Magnetization curves of an Ising model on the checkerboard lattice, with J₁, J₂, J₂′, J₄ and J₅′

The infinite checkerboard lattice consists of the integer points (x, y) with x + y odd, with metric R² = x² + y². Only symmetries that also keep the grid of points with x and y both even count. Each site has a spin σ = ±1, and H = Σ J σᵢσⱼ, counting each pair once, with couplings labelled by symmetry class.

class | R² | example | pairs per site
1 | 2 | (1,0) to (0,1) | 2
2 | 4 | (−1,0) to (1,0) | 1
2′ | 4 | (0,1) to (2,1) | 1
4 | 10 | (3,0) to (0,1) | 4
5′ | 16 | (0,1) to (4,1) | 1

Bound the least energy per site E₀ at each magnetization M from 0 to 1, for (J₁, J₂, J₂′, J₄, J₅′) = (4, −1, 2, −2, 1), (5, 1, −3, 2, −1), (12, 6, 6, 5, 4), (12, 4, 6, 3, 2), (4, −1, 2, 1, 1), (5, 2, −1, −1, 1), (8, 1, −2, 4, 3) and (20, 3, −5, −1, 1).

With spatial averages M = ⟨σ⟩ and C = ⟨σᵢσⱼ⟩, the energy per site is E = 2J₁C₁ + J₂C₂ + J₂′C₂′ + 4J₄C₄ + J₅′C₅′. An inequality that holds in every state of a small cluster can be averaged over all the cluster's symmetry images. That makes it a linear constraint on these moments in any configuration, periodic or not. Below, a, b, c, … are the values on a cluster's sites, in order, and brackets give the classes of their pairs. Coexisting domains of two structures attain the chord between their points (M, E). Kanamori's method proves a chord to be E₀ by writing E minus the chord as a sum of nonnegative terms.

For (4, −1, 2, −2, 1), E = 8C₁ − C₂ + 2C₂′ − 8C₄ + C₅′. A search of periodic cells suggests these structures, with moments (M, C₁, C₂, C₂′, C₄, C₅′):
I: σ = −1 only where 3x + y ≡ 1, 3 mod 8 (8-site cell); (0, −1/2, 0, 0, 1/2, −1); E = −9
II: σ = −1 only at (0,−1), (3,0), (0,1), (1,4), with periods (4,4), (4,−4) (16-site 2√2×2√2 cell); (1/2, 0, 1/2, 0, 1/2, 0); E = −9/2
III: σ = +1 everywhere; (1, 1, 1, 1, 1, 1); E = 2

On the pair a (0,1), b (4,1) [in class 5′], L₁ = ⟨(1−a)(1−b)⟩ = 1 − 2M + C₅′ ≥ 0.
On the triangle a (1,0), b (−2,1), c (1,2) [ac in class 2′; ab, bc in 4], ⟨(a−b+c)²⟩ = 3 + 2C₂′ − 4C₄ ≥ 1, as the sum is odd, so L₂ = 1 + C₂′ − 2C₄ ≥ 0.
On (1,0), (3,0), (0,1) [ac in 1; ab in 2; bc in 4], (a−b+c)² ≥ 1 gives L₃ = 1 + C₁ − C₂ − C₄ ≥ 0.
On the square a (1,0), b (0,1), c (2,1), d (1,2) [ab, ac, bd, cd in 1; ad, bc in 2′], ⟨(a+b+c+d−1)²⟩ = 5 − 8M + 8C₁ + 4C₂′ ≥ 1, so L₄ = 1 − 2M + 2C₁ + C₂′ ≥ 0.
On a (0,−1), b (1,0), c (3,0), d (0,1) [ab, bd in 1; ad, bc in 2; ac, cd in 4], ⟨(a+b−c+d−1)²⟩ = 5 − 4M + 4C₁ − 4C₄ ≥ 1, so L₅ = 1 − M + C₁ − C₄ ≥ 0.
Chord I–II is exact, as E − (9M − 9) = L₁ + L₂ + L₃ + L₄ + 5L₅ ≥ 0.
On (0,1), (2,1) [in class 2′], L₆ = ⟨(1−a)(1−b)⟩ = 1 − 2M + C₂′ ≥ 0.
Chord II–III is exact, as E − (13M − 11) = L₁ + L₃ + 7L₅ + 2L₆ ≥ 0.

So in a field, with energy E − hM, M = 0 for 0 < h < 9, M = 1/2 for 9 < h < 13 and M = 1 for h > 13. A linear program at fixed M also bounds E₀, starting from the range that the one-site moment leaves each term alone (Fréchet's inequalities). The table gives its bound at the M of I and II as larger clusters are admitted, and the worst gap there, relative to the 9 by which I beats a random arrangement with the same M, which has E = 0.

M | 0 | 1/2 | gap
each term alone (Fréchet) | −20 | −9 | 122%
plus L on ≤ 3 sites | −14 | −6 | 56%
plus L on ≤ 4 sites | −9 | −9/2 | 0

For (5, 1, −3, 2, −1), E = 10C₁ + C₂ − 3C₂′ + 8C₄ − C₅′. The candidates are:
IV: σ = −1 only where x ≡ 1 mod 2 (2-site cell); (0, −1, 1, 1, −1, 1); E = −21
V: σ = −1 only where y ≡ 1 mod 4 (4-site cell); (1/2, 0, 0, 1, 0, 1); E = −4
III: M = 1, E = 15

On (3,0), (0,1) [in class 4], L₇ = ⟨(1−a)(1−b)⟩ = 1 − 2M + C₄ ≥ 0.
On (1,0), (0,1) [in class 1], L₈ = ⟨(1−a)(1−b)⟩ = 1 − 2M + C₁ ≥ 0.
On the square a (0,−1), b (−1,0), c (1,0), d (0,1) [ab, ac, bd, cd in 1; ad, bc in 2], ⟨(a+b+c+d−1)²⟩ = 5 − 8M + 8C₁ + 4C₂ ≥ 1, so L₉ = 1 − 2M + 2C₁ + C₂ ≥ 0.
Chord IV–V is exact, as E − (34M − 21) = 8L₇ + 8L₈ + L₉ + 3(1 − C₂′) + (1 − C₅′) ≥ 0.
On (−1,0), (1,0) [in class 2], L₁₀ = ⟨(1−a)(1−b)⟩ = 1 − 2M + C₂ ≥ 0.
Chord V–III is exact, as E − (38M − 23) = 8L₇ + 10L₈ + L₁₀ + 3(1 − C₂′) + (1 − C₅′) ≥ 0.
So M = 0 for 0 < h < 34, M = 1/2 for 34 < h < 38 and M = 1 for h > 38. At M = 0 the linear program's bound, with Fréchet's inequalities always kept, drops from −21 to −23 without L₉. No other single L matters there.

For (12, 6, 6, 5, 4), E = 24C₁ + 6C₂ + 6C₂′ + 20C₄ + 4C₅′. The candidates are:
IV: M = 0, E = −28
VI: σ = −1 only where 2x + y ≡ 1, 3 mod 6 (6-site cell); (1/3, −1/3, 1/3, 1/3, −1/3, 1/3); E = −28/3
VII: σ = −1 only where 2x + y ≡ 0, 2 mod 8 (8-site cell); (1/2, 0, 0, 1/2, 0, 0); E = 3
VIII: σ = −1 only where 2x + y ≡ 0 mod 6 (6-site cell); (2/3, 1/3, 1/3, 1/3, 1/3, 1/3); E = 20
III: M = 1, E = 60

On a (1,0), b (3,0), c (0,1), d (4,1) [ac, bd in 1; ab in 2; ad, bc in 4; cd in 5′], ⟨(a+b+c+d−1)²⟩ = 5 − 8M + 4C₁ + 2C₂ + 4C₄ + 2C₅′ ≥ 1, so L₁₁ = 2 − 4M + 2C₁ + C₂ + 2C₄ + C₅′ ≥ 0.
Chord IV–VI is exact, as E − (56M − 28) = 6L₄ + 12L₇ + 2L₉ + 4L₁₁ ≥ 0.
On a (−1,0), b (1,0), c (−2,1), d (0,1), e (2,1) [ac, ad, bd, be in 1; ab in 2; cd, de in 2′; ae, bc in 4; ce in 5′], ⟨(a+b+c+d+e−2)²⟩ = 9 − 20M + 8C₁ + 2C₂ + 4C₂′ + 4C₄ + 2C₅′ ≥ 1, so L₁₂ = 4 − 10M + 4C₁ + C₂ + 2C₂′ + 2C₄ + C₅′ ≥ 0.
Chord VI–VII is exact, as E − (74M − 34) = 12L₇ + 6L₈ + 2L₉ + L₁₁ + 3L₁₂ ≥ 0.
On a (0,−1), b (−1,0), c (1,0), d (−2,1), e (0,1), f (2,1), g (−1,2), k (1,2), add these lines, whose means follow the arrows:
  −4(b + c + d + e + f + g + k) → −28M
  bd + be + ce + cf + dg + eg + ek + fk → 8C₁
  bc + gk → 2C₂
  bg + ck + de + ef → 4C₂′
  bf + cd + dk + fg → 4C₄
  2df → 2C₅′
  bk + cg − (ad + af) → 0, in a further class 3, with R² = 8
Over 2⁸ states the least sum is −12, so L₁₃ = 6 − 14M + 4C₁ + C₂ + 2C₂′ + 2C₄ + C₅′ ≥ 0.
Chord VII–VIII is exact, as E − (102M − 48) = L₁ + 14L₇ + 12L₈ + 3L₁₀ + 3L₁₃ ≥ 0.
Chord VIII–III is exact, as E − (120M − 60) = 4L₁ + 6L₆ + 20L₇ + 24L₈ + 6L₁₀ ≥ 0.
So M = 0 for 0 < h < 56, M = 1/3 for 56 < h < 74, M = 1/2 for 74 < h < 102, M = 2/3 for 102 < h < 120 and M = 1 for h > 120. At M = 0 the linear program's bound drops from −28 to −34 without L₄ and −36 without L₁₁. No other single L matters there.

For (12, 4, 6, 3, 2), E = 24C₁ + 4C₂ + 6C₂′ + 12C₄ + 2C₅′. The candidates are:
IV: M = 0, E = −24
VI: M = 1/3, E = −8
IX: σ = −1 only at (1,0), with periods (2,2), (2,−2) (4-site √2×√2 cell); (1/2, 0, 0, 0, 0, 1); E = 2
VIII: M = 2/3, E = 16
III: M = 1, E = 48

Chord IV–VI is exact, as E − (48M − 24) = 6L₄ + 8L₇ + 4L₈ + 2L₉ + 2L₁₁ ≥ 0.
Chord VI–IX is exact, as E − (60M − 28) = 2L₄ + 8L₇ + 8L₈ + 2L₉ + 2L₁₂ ≥ 0.
Chord IX–VIII is exact, as E − (84M − 40) = 2L₆ + 8L₇ + 16L₈ + 2L₁₀ + 2L₁₃ ≥ 0.
Chord VIII–III is exact, as E − (96M − 48) = 2L₁ + 6L₆ + 12L₇ + 24L₈ + 4L₁₀ ≥ 0.
So M = 0 for 0 < h < 48, M = 1/3 for 48 < h < 60, M = 1/2 for 60 < h < 84, M = 2/3 for 84 < h < 96 and M = 1 for h > 96. At M = 0 the linear program's bound drops from −24 to −30 without L₄ and −28 without L₁₁. No other single L matters there.

For (4, −1, 2, 1, 1), E = 8C₁ − C₂ + 2C₂′ + 4C₄ + C₅′. The candidates are:
IV: M = 0, E = −10
X: σ = −1 only where y ≡ 0, 2 mod 6 (6-site cell); (1/3, −1/3, 1, 1/3, −1/3, 1/3); E = −4
XI: σ = −1 only where y ≡ 0 mod 6 (6-site cell); (2/3, 1/3, 1, 1/3, 1/3, 1/3); E = 4
III: M = 1, E = 14

On a (1,0), b (0,1), c (4,1), d (1,2) [ab, bd in 1; ad in 2′; ac, cd in 4; bc in 5′], ⟨(a+b+c+d−1)²⟩ = 5 − 8M + 4C₁ + 2C₂′ + 4C₄ + 2C₅′ ≥ 1, so L₁₄ = 2 − 4M + 2C₁ + C₂′ + 2C₄ + C₅′ ≥ 0.
Chord IV–X is exact, as E − (18M − 10) = L₃ + L₄ + 3L₇ + 3L₈ + L₁₄ ≥ 0.
On a (1,0), b (3,0), c (0,1), d (2,1), e (4,1), f (1,2), g (0,3), k (1,4), add:
  −6(a + c + d + e + f + k) → −36M
  2(ac + ad + cf + df) → 8C₁
  −(ab + cg) → −2C₂
  2(af + cd + de + fk) → 8C₂′
  2(ae + ck + dk + ef) + ag + bc → 10C₄
  2(ak + ce) → 4C₅′
  2ek − 2bg → 0, in a further class 6, with R² = 18
Over 2⁸ states the least sum is −16, so L₁₅ = 8 − 18M + 4C₁ − C₂ + 4C₂′ + 5C₄ + 2C₅′ ≥ 0.
Chord X–XI is exact, as E − (24M − 12) = (1/2)L₃ + 2L₇ + (11/2)L₈ + (1/2)L₁₅ ≥ 0.
Chord XI–III is exact, as E − (30M − 16) = L₁ + L₃ + 2L₆ + 5L₇ + 7L₈ ≥ 0.
So M = 0 for 0 < h < 18, M = 1/3 for 18 < h < 24, M = 2/3 for 24 < h < 30 and M = 1 for h > 30.

For (5, 2, −1, −1, 1), E = 10C₁ + 2C₂ − C₂′ − 4C₄ + C₅′. The candidates are:
I: M = 0, E = −8
XII: σ = −1 only at (3,0), (−2,1), (0,1), (3,2), with periods (4,4), (4,−4) (16-site 2√2×2√2 cell); (1/2, 0, 0, 1/2, 1/2, 0); E = −5/2
III: M = 1, E = 8

On the sites of L₁₃, add:
  −(a + b + c + d + e + f) → −6M
  ab + ac + bd + cf + eg + ek → 6C₁
  −ae → −C₂
  −(de + ef) → −2C₂′
  −(ag + ak + dk + fg) → −4C₄
  df → C₅′
  ad + af − (bk + cg) → 0, in class 3
Over 2⁸ states the least sum is −6, so L₁₆ = 6 − 6M + 6C₁ − C₂ − 2C₂′ − 4C₄ + C₅′ ≥ 0.
Chord I–XII is exact, as E − (11M − 8) = (1/2)L₁ + 2L₅ + (5/2)L₉ + (1/2)L₁₆ ≥ 0.
Chord XII–III is exact, as E − (21M − 13) = (1/2)L₁ + 2L₅ + 5L₈ + (5/2)L₁₀ + (1/2)L₁₆ ≥ 0.
So M = 0 for 0 < h < 11, M = 1/2 for 11 < h < 21 and M = 1 for h > 21. At M = 0 the linear program's bound drops from −8 to −12 without L₉ and −9 without L₁₆. No other single L matters there.

For (8, 1, −2, 4, 3), E = 16C₁ + C₂ − 2C₂′ + 16C₄ + 3C₅′. The candidates are:
IV: M = 0, E = −30
VII: M = 1/2, E = −1
III: M = 1, E = 34

On (−2,1), (0,1), (2,1) [ab, bc in 2′; ac in 5′], (a−b+c)² ≥ 1 gives L₁₇ = 1 − 2C₂′ + C₅′ ≥ 0.
On a (1,0), b (3,0), c (0,1), d (4,1), e (0,3), f (4,3), g (1,4), k (3,4), add:
  −2(a + b + c + d + e + f + g + k) → −16M
  ac + bd + eg + fk → 4C₁
  ad + ae + bc + bf + cg + dk + ek + fg → 8C₄
  ag + bk + cd + ef → 4C₅′
Over 2⁸ states the least sum is −8, so L₁₈ = 2 − 4M + C₁ + 2C₄ + C₅′ ≥ 0.
Chord IV–VII is exact, as E − (58M − 30) = 12L₇ + 12L₈ + L₉ + L₁₇ + 2L₁₈ ≥ 0.
Chord VII–III is exact, as E − (70M − 36) = 2L₁ + 16L₇ + 16L₈ + L₁₀ + L₁₇ ≥ 0.
So M = 0 for 0 < h < 58, M = 1/2 for 58 < h < 70 and M = 1 for h > 70.

For (20, 3, −5, −1, 1), E = 40C₁ + 3C₂ − 5C₂′ − 4C₄ + C₅′. The candidates are:
IV: M = 0, E = −37
XIII: σ = −1 only where y ≡ 0, 2, 5 mod 8 (8-site cell); (1/4, −1/2, 1/2, 1/2, 0, 0); E = −21
XII: M = 1/2, E = −9/2
III: M = 1, E = 35

On (1,0), (−2,1), (0,1) [ac in 1; bc in 2′; ab in 4], (a−b+c)² ≥ 1 gives L₁₉ = 1 + C₁ − C₂′ − C₄ ≥ 0.
Chord IV–XIII is exact, as E − (64M − 37) = L₃ + 28L₈ + 4L₉ + L₁₇ + 3L₁₉ ≥ 0.
Chord XIII–XII is exact, as E − (66M − 75/2) = 29L₈ + (13/4)L₉ + (1/4)L₁₆ + (3/4)L₁₇ + 3L₁₉ ≥ 0.
Chord XII–III is exact, as E − (79M − 44) = L₅ + 36L₈ + 3L₁₀ + L₁₇ + 3L₁₉ ≥ 0.
So M = 0 for 0 < h < 64, M = 1/4 for 64 < h < 66, M = 1/2 for 66 < h < 79 and M = 1 for h > 79.

The searches whose results were kept took 0.7 s.